Exactly solvable pieces for the SU(5) Heisenberg model on the bilayer triangular lattice, J = (3/4, 1)

SU(5) spins, each with five colours, sit on the infinite bilayer triangular lattice. Its 2D cell has two sites (A1, A2), and A1(1,0) is A1 shifted by (1,0) cells. Each cell's seven bonds form two symmetry classes:
class 1, J₁ = 3/4: A1–A1(1,0), A1–A1(0,1), A1–A1(1,−1), A2–A2(1,0), A2–A2(0,1), A2–A2(1,−1) (in a layer, making separate nets)
class 2, J₂ = 1: A1–A2 (rungs, making dimers)
H = Σ J Pᵢⱼ counts each bond once, and Pᵢⱼ swaps two sites' colours. Bound the ground-state energy per site, e.

Decimal bounds are rounded outwards (lower ones down, upper ones up). Gaps and percentages come from the printed numbers.

Let pₖ be the mean of ⟨P⟩ over class k. The classes have 3 and 1/2 bonds per site, so e = (9/4)p₁ + (1/2)p₂. An operator inequality on a small piece, averaged over its symmetry copies, constrains p₁ and p₂ in any state. Minimizing e under such constraints gives a lower bound. A piece's sites are numbered as listed. The sum C of all swaps within a set equals Σ (column − row) over the boxes of its Young diagram, which has at most five rows, and subsets' diagrams combine by the Littlewood–Richardson rule. Diagrams are given by row lengths, in the order of the C terms.

Single bonds allow −1 ≤ p₁, p₂ ≤ 1, so e ≥ −11/4, with the optimum p = (−1, −1).

Stars.
(a) On the seven-arm star {A1, A2, A1(1,0), A1(−1,0), A1(0,1), A1(0,−1), A1(1,−1), A1(−1,1)}, P₁₂+P₁₃+P₁₄+P₁₅+P₁₆+P₁₇+P₁₈ = C(1…8) − C(2…8) has minimum −4, at [2³,1,1] [2³,1] (C = −10, −6), [3,2,1³] [3,2,1,1] (C = −7, −3) and [4,1⁴] [4,1³] (C = −4, 0), and next −3. Its bonds 1–3, 1–4, 1–5, 1–6, 1–7, 1–8 (class 1) and 1–2 (class 2) give 6p₁ + p₂ ≥ −4, which the last optimum's −7 violates.
By p₂ ≥ −1 and (a), e = (1/8)p₂ + (3/8)(6p₁ + p₂) ≥ −1/8 − 3/2 = −13/8, now at p = (−1/2, −1).

Simplices gain nothing, as p = (−1/2, −1) still satisfies the one inequality kept for these pieces: 3p₁ ≥ −3, from equal weights on the triangle {A1, A1(1,0), A1(0,1)}.

Complete multipartite pieces gain nothing, as p = (−1/2, −1) still satisfies both inequalities kept for these pieces: 4p₁ ≥ −4, from equal weights on the square {A1, A1(1,0), A1(0,1), A1(1,−1)} (opposite corners first); and 2p₁ + 2p₂ ≥ −4, from equal weights on the square {A1, A2(1,0), A2, A1(1,0)} (opposite corners first).

Pieces with weighted inner bonds gain nothing, as p = (−1/2, −1) still satisfies all 11 inequalities kept for these pieces, which aren't listed here.

Trial states give upper bounds.
A group of n sites, antisymmetrized in n colours, has P = −1 inside. Between groups of n and m sites with s colours in common, ⟨P⟩ = s/(nm).
Colour {A1, A2, A1(1,0), A2(1,0)} with 1,2,3,4, {A1(0,1), A2(0,1), A1(1,1), A2(1,1)} with 1,2,3,5 and {A1(0,2), A2(0,2), A1(0,3), A2(0,3)} with 1,2,4,5, and repeat by (2,−2) and (1,2). Then p₁ = (6 × (−1) + 30 × 3/16)/36 = −1/96 and p₂ = −1, so e ≤ −67/128 < −0.5234.
Colour {A1, A1(1,0), A2(1,0), A1(1,−1), A2(1,−1)} with 1,2,3,4,5 and {A2, A1(0,1), A2(0,1), A1(−1,1), A2(−1,1)} with 1,2,3,4,5, and repeat by (2,−3) and (1,1). Then p₁ = (8 × (−1) + 22 × 1/5)/30 = −3/25 and p₂ = (4 × (−1) + 1/5)/5 = −19/25, so e ≤ −13/20 = −0.65.
Random colours have e = 11/20, and the second state gains 6/5 on that.

Each row keeps the pieces above it, except in the last column. Gaps run from the exact fractions above to the −13/20 of the second state, relative to that gain.
pieces added | inequalities kept for these pieces (the strongest for each left side) | e ≥ | gap | e ≥ from these and single bonds
single bonds | 4 | −2.7500 | 175% | −2.7500
stars | 5 | −1.6250 | 81% | −1.6250
simplices | 1 | −1.6250 | 81% | −2.7500
complete multipartite pieces | 2 | −1.6250 | 81% | −2.7500
pieces with weighted inner bonds | 11 | −1.6250 | 81% | −2.7500
Of the inequalities kept in all rows together, 15 aren't printed above, as no bound in the table needs them.

So −1.6250 ≤ e ≤ −0.6500. The second state leaves slack 6/25 in p₂ ≥ −1 and 63/25 in (a). Multiplied by 1/8 and 3/8, that is 3% and 97% of the gap of 39/40. With e ≤ −13/20, single bonds and the lettered inequalities force −0.834 ≤ p₁ ≤ −0.066. Separable pairs have p₁ ≥ 0, so there are entangled bonds in class 1.

Varying J₁ alone also uses:
  6p₁ ≥ −4, from equal weights on the six-arm star {A1, A1(1,0), A1(−1,0), A1(0,1), A1(0,−1), A1(1,−1), A1(−1,1)}
The bound is then a broken line:
J₁ | optimal p | e ≥
0 to 1 | (−1/2, −1) | −1/2 − (3/2)J₁
1 to 2 | (−2/3, 0) | −2J₁